Second-order bounds on the dipole moment μ_z of triplet ozone

Ozone, O₃, lies in the yz plane, with z pointing from O along the bisector of its two equal bonds. It has O–O′ = 1.29 Å and ∠O′OO′ = 130°. Ĥ is the Coulomb Hamiltonian of 14 electrons (10 more are frozen) in 10 orbitals: 4a₁² 5a₁² 1b₁² 3b₂² 1a₂² 4b₂² 6a₁¹ 2b₁¹ of Hartree–Fock (ROHF) in cc-pVDZ, and the 2 virtual combinations closest to the STO-3G space. Its rounded integrals define a finite-basis problem, not the continuum one. Energies are in Eh, with totals counted from E(ROHF) = −224.237 Eh. The spin-averaged Fock levels are 4a₁ −1.074 (70% on O′), 5a₁ −0.790 (52% on O), 1b₁ −0.782 (52% on O′), 3b₂ −0.774 (68% on O′), 1a₂ −0.554 (100% on O′), 4b₂ −0.525 (100% on O′), 6a₁ −0.310 (74% on O′), 2b₁ −0.255 (52% on O), 7a₁ 0.326 (66% on O′) and 5b₂ 0.531 (56% on O′). Percentages are uncertified weights of orbitals on sets of like atoms and, below, of vectors in excitations i → a of the ROHF determinant (only the largest are listed).

ψ is the lowest of 1748 ³B₁ states (in C₂v), and A is the dipole moment μ_z, Σqz over all charges q, about the centre of nuclear charge (in D). Operators are projected on these states. Enclose ⟨A⟩ in ψ with a width quadratic in the error of the trial states φ: configuration interaction truncated by excitation rank. A sharp floor under the second level may be used. Bounds are rounded outwards. Widths are taken from the printed bounds; other table entries, intermediate steps and diagnostics use unrounded values.

As exceptions, shares of the width and ratios quoted in the text come from the printed numbers. The bound s on the sine of φ's angle to ψ is rounded up.

The one-electron matrix of A has the rounded eigenvalues −2.22, −1.52, −0.91, −0.83, −0.82, −0.66, 0.58, 1.51, 1.77, 2.74, and the frozen electrons add 0.90. Filling the unrounded ones from either end with 8 up spins and 6 down spins gives A₋ = −11 ≤ A ≤ A₊ = 9.4. The second ³B₁ level (50% 1a₂ 4b₂ → 6a₁ 2b₁), rounded down, is β = 0.046. A verified Cholesky factorization of Ĥ − β plus a rank-one term proves that only ψ lies below it (this step needs the whole matrix, and is not timed below). Let E and a be the means in φ, r = (Ĥ − E)φ, σ = ‖r‖ and f = (A − a)φ. By Temple and Eckart, the sine of φ's angle to ψ is at most s = σ/√(σ² + (β − E)²).

For x ⊥ φ, subtracting [Ĥ, |x⟩⟨φ| − |φ⟩⟨x|] from A leaves ⟨A⟩ unchanged since ψ is an eigenstate (the hypervirial theorem). In φ, the mean becomes a′ = a − 2⟨r, x⟩ and the spread ρ = ‖f − Kx‖, where K is Ĥ − E projected off φ. Splitting ψ along and across φ then puts ⟨A⟩ between a′ ∓ 2sρ + s²(A∓ − a′ ∓ 2σ‖x‖), and solving Kx ≈ f removes the term linear in s.

CISDTQ5 has E = −0.1642 and σ = 0.009099, so s = 0.009099/√(0.009099² + 0.2102²) ≈ 0.0433. It has a = −0.2124, ‖f‖ = 2.768 and ⟨r, f⟩ = −3.59×10⁻⁵. On f, K has mean 0.84894 and root mean square 0.89811, so the best multiple is x = (0.84894/0.89811²) f = 1.05 f, with ρ = 2.768×√(1 − (0.84894/0.89811)²) ≈ 0.903. With x minimizing ρ among m vectors f, Kf, …:
m | ms | ρ | ‖x‖ | a′ | 2sρ | lower | upper
0 | – | 2.77 | 0 | −0.2124 | 0.239 | −0.48 | 0.05
1 | 25 | 0.903 | 2.91 | −0.2124 | 0.0782 | −0.32 | −0.11
2 | 65 | 0.519 | 3.52 | −0.2123 | 0.0449 | −0.28 | −0.14
4 | 100 | 0.246 | 3.99 | −0.2123 | 0.0212 | −0.254 | −0.172
8 | 150 | 0.0724 | 4.33 | −0.2123 | 0.00627 | −0.239 | −0.187
16 | 230 | 0.00256 | 4.41 | −0.2123 | 0.000222 | −0.233 | −0.193
32 | 390 | 2.12×10⁻⁶ | 4.41 | −0.2123 | 1.84×10⁻⁷ | −0.233 | −0.194

At m = 16 the bounds are −0.2123 − 0.000222 − 0.00187×(10.79 + 0.080) and −0.2123 + 0.000222 + 0.00187×(9.61 + 0.080). The two terms in ρ are then 1.1% of the width, against 90% at m = 0. The last x is 40% 4a₁ → 6a₁, 15% 1b₁ → 2b₁ and 12% 5a₁ → 6a₁, and its largest contributions to a′ − a are 0.00010 (5a₁² 3b₂² 1a₂ 4b₂ → 6a₁ 2b₁ 7a₁² 5b₂²), −0.00010 (4a₁ 5a₁² 1b₁ 3b₂² → 6a₁ 2b₁ 7a₁² 5b₂²) and 3.7×10⁻⁵ (4a₁² 5a₁ 1b₁ 3b₂² → 6a₁ 2b₁ 7a₁² 5b₂²).

Diagonalization gives −0.212, from which these errors are counted. Each row uses the first m within 15% of its best width, and the last column divides its width by 0.251, the distance from ROHF's −0.463 to the uncertified true −0.212 (A₋ or A₊ marks a bound no better than that):
φ | dimension | σ | s | error of a | of the last a′ | width at m = 0 | m used | lower | upper | relative width
ROHF | 1 | 0.475 | 0.996 | −0.25 | 1.2 | 20 | 0 | A₋ | A₊ | 81
CIS | 17 | 0.452 | 0.991 | −0.19 | 0.60 | 20 | 0 | A₋ | A₊ | 81
CISD | 160 | 0.190 | 0.704 | −0.024 | 0.0062 | 19 | 2 | −8 | 7 | 60
CISDT | 656 | 0.119 | 0.504 | −0.020 | −0.00065 | 12 | 4 | −3.6 | 2.8 | 25
CISDTQ | 1351 | 0.0355 | 0.167 | −0.0026 | −0.00020 | 2.5 | 8 | −0.56 | 0.10 | 2.6
CISDTQ5 | 1700 | 0.00910 | 0.0433 | −9.3×10⁻⁵ | 1.4×10⁻⁷ | 0.53 | 16 | −0.233 | −0.193 | 0.16

For ROHF and CIS the commutator gains less than 15%. From CIS to CISDTQ5, s falls 23-fold, the plain width 38-fold and the corrected one 510-fold. The ROHF value, −0.4635, is first excluded by CISDTQ5, and that proves that correlation in this space raises ⟨A⟩ by 0.230 to 0.270 D. ⟨A⟩ is negative, as CISDTQ5 is the first to prove. Of the uncertified shift, 0.251, changes of occupation (chiefly 1a₂ −0.077, 4b₂ −0.094, 6a₁ +0.072, 2b₁ +0.104 and 7a₁ +0.080) supply 0.151. The other 0.100 is off-diagonal, A_pq times the density matrix, with its largest terms from 1b₁–2b₁ (2×1.34×0.0906 ≈ 0.24), 3b₂–5b₂ (2×1.31×(−0.0684) ≈ −0.18) and 5a₁–6a₁ (2×0.973×0.0530 ≈ 0.10).

Changing O–O′ from 1.29 Å, with new orbitals, CISDTQ5 gives:
O–O′ | ROHF | range | s | m | ρ | a′ | lower | upper
1.10 Å | −0.77 | [−10, 9.8] | 0.0089 | 16 | 0.0011 | −0.5641 | −0.5649 | −0.5632
1.50 Å | −0.61 | [−11.9, 9.4] | 0.12 | 16 | 0.011 | −0.12 | −0.28 | 0.02
1.70 Å | −0.88 | [−12.7, 10] | 0.14 | 8 | 0.095 | −0.10 | −0.38 | 0.13
2.10 Å | −0.45 | [−15, 11.2] | 0.15 | 4 | 0.057 | −0.01 | −0.36 | 0.26